Two electrons in an elliptic quantum dot

Two electrons in a trap with frequencies 1 and 1.5 have the relative Hamiltonian H = p² + ¼[x² + 2.25y²] + λ/r on ℝ², in oscillator units, with λ = 2. E₁ ≤ E₂ ≤ … are its triplet levels that are odd in x and even in y.

Bounds, including ρ, are rounded outwards (lower ones down, upper ones up). Gaps come from the printed numbers.

At λ = 0, the levels (i + ½) + 1.5(j + ½), with i odd and j even, begin with 2.25 at (1, 0), 4.25 at (3, 0), 5.25 at (1, 2), 6.25 at (5, 0) and 7.25 at (3, 2). The tangent 2/r ≥ 3/2.15 − r²/2.15³ takes 0.4025 off each squared trap frequency, leaving modes 0.7730 and 1.3592. So E₁ ≥ 3.234 from 1.3953 + 1.5 × 0.7730 + 0.5 × 1.3592 and E₂ ≥ 4.780 from 1.3953 + 3.5 × 0.7730 + 0.5 × 1.3592.

Trial functions are rᵏ cos lθ exp(−0.3r²), with θ the angle from the x axis and |l| ≤ k ≤ D. H sends rᵏ to (l² − k²)rᵏ⁻² + λrᵏ⁻¹ + (1.2k + 1.2)rᵏ + (0.2025 − 0.3125 cos²θ)rᵏ⁺², and between l = 1, 3 and 5, cos²θ has diagonal 3/4, 1/2, 1/2 and couplings 1/4 and 1/4.

Levels rise with λ, and if Eₙ₊₁ ≥ ρ, a state with mean η < ρ and variance σ² proves Eₙ ≥ η − σ²/(ρ − η). So start from E₅ ≥ 7.25, and raise λ while the Ritz value of E₄ (D = 28) stays under that.
λ | Ritz values just below η | η − σ²/(ρ − η) | from here on
2 | 3.45, 5.26, 6.17 | 7.1497 − (7.8×10⁻¹⁸)/(7.25 − 7.1497) | E₄ ≥ 7.149

At λ = 2, take ρ = 7.149. On the lowest three Ritz vectors, each negative eigenvalue μ of H − ρ against (H − ρ)² gives one of Lehmann's lower bounds ρ + 1/μ, from E₃ down. E₁'s gap is relative to its Coulomb shift 1.20.
D | functions | E₃ | E₂ | E₁ | σ² for E₁ | gap | time
4 | 6 | [5.96, 6.28] | [5.18, 5.35] | [3.4449, 3.4491] | 0.013 | 0.35% | 9 ms
6 | 12 | [6.147, 6.173] | [5.248, 5.262] | [3.44611, 3.44625] | 0.00049 | 0.012% | 10 ms
8 | 20 | [6.1659, 6.1673] | [5.25653, 5.25719] | [3.4461737, 3.4461773] | 1.3×10⁻⁵ | 0.00030% | 10 ms
12 | 42 | [6.1670366, 6.1670379] | [5.25702524, 5.25702589] | [3.446175878, 3.446175881] | 5.4×10⁻⁹ | 2.5×10⁻⁷% | 30 ms
For E₁ alone, ρ = 4.780 would have served too. E₁'s trial state has weights 0.9690, 0.0304, 0.0006 in l = 1, 3, 5, and under 0.0001 in each other l.